Glauber dynamics of the Ising antiferromagnet on the honeycomb lattice

Every site of the honeycomb lattice (each site has 3 neighbours) has a spin + or −. A configuration's weight has a factor 3/5 per bond with equal spins. At rate 1 each site is redrawn given the rest. Bound the generator's least nonzero decay rate Δ, for all large periodic systems whose sides are multiples of 6 cells.

All bounds and ranges are rounded outwards (lower limits down, upper ones up). The percentage width comes from the printed bounds.

Dobrushin's bound. A one-site difference between two coupled copies heals at rate 1. It spreads to a neighbour no faster than its influence, the total variation by which it changes that neighbour's law. So Δ ≥ 1 − Σ influence. Throughout, outside neighbours are treated as independent, even if shared or adjacent, which only adds cases. A site's law, as one neighbour (the partner) changes, with one row for each value of its odds:
other neighbours | odds +:− without the partner | P(+) if the partner is +, − | influence
++ | 9:25 | 27/152, 3/8 | 15/76
+− | 1:1 | 3/8, 5/8 | 1/4
−− | 25:9 | 5/8, 125/152 | 15/76
Here 1 − (3·1/4) gives Δ ≥ 1/4.

Pairs. Minus the generator is a sum H of projectors hₓ = 1 − (conditional average over site x), which commute unless adjacent, so H² ≥ H + Σ{h,h′} over bonds. Also {h,h′} ≥ −c(h + h′), with c the two sites' maximal correlation given the rest. The largest distinct values:
their odds without each other | joint weights | c²
1:1, 1:1 | [[3,5], [5,3]] | 16²/(8·8·8·8) = 1/16
So the largest c equals the largest influence, and this gains nothing on Dobrushin.

The coefficient of h may depend on the other sites, which h leaves alone. An exact check shows {h,h′} + ah + a′h′ ≥ 0 with these a, listed by the site's odds without its partner, for partner +, −:
9:25 → 0.23, 0.19; 25:9 → 0.19, 0.23; 1:1 → 0.26, 0.26
Over its bonds, a site's a add up to 3·0.23 = 0.69 amid +++; 0.19 + 2·0.26 = 0.71 amid ++−; 0.19 + 2·0.26 = 0.71 amid +−−; 3·0.23 = 0.69 amid −−−. The largest possible sum is 0.71, so Δ ≥ 0.29.

Clusters. A semidefinite program shares the products in H² among the bonds and the connected sets of k sites, so that each set's Σb{h,h′} + Σah is ≥ 0 for every boundary. Then Δ ≥ 1 − Σa, summed over the sets that contain a site.
k | shapes | boundary cases | Δ ≥ (each a constant) | Δ ≥ (each a depends on the neighbours) | unknowns in the latter | seconds
2 | 1 | 6 | 0.249 | 0.311 | 6 | 0.01
3 | 1 | 18 | 0.292 | 0.324 | 20 | 0.03
4 | 2 | 37 | 0.317 | 0.326 | 36 | 0.2
5 | 2 | 84 | 0.322 | 0.328 | 65 | 2
Without the positive products of non-neighbours, k = 5 gives 0.323.

Upper bound. Δ ≤ ⟨H²⟩/⟨H⟩ for any test function. Take Σεₓuₓ, with u = 1, −1 on +, − and ε alternating in sign. With dₓ = hₓuₓ, the ratio is 1 + 2Σ_bonds Re(ε*ε′)⟨dd′⟩/Σ_sites |ε|²⟨d²⟩. Each average lies between its extremes over all boundary conditions of a surrounding patch:
patch | ⟨d²⟩ | ⟨dd′⟩ | Δ ≤
6 sites (0.01 s) | 0.79 to 0.855 | 0.171 to 0.195 | 0.400
10 sites (0.01 s) | 0.816 to 0.838 | 0.177 to 0.19 | 0.367
14 sites (0.02 s) | 0.825 to 0.834 | 0.182 to 0.187 | 0.346
20 sites (0.4 s) | 0.829 to 0.833 | 0.183 to 0.186 | 0.341
Per cell, the last is 1 + (−6·0.183)/(2·0.833). So 0.328 ≤ Δ ≤ 0.341, a width of 3.8% of the upper bound.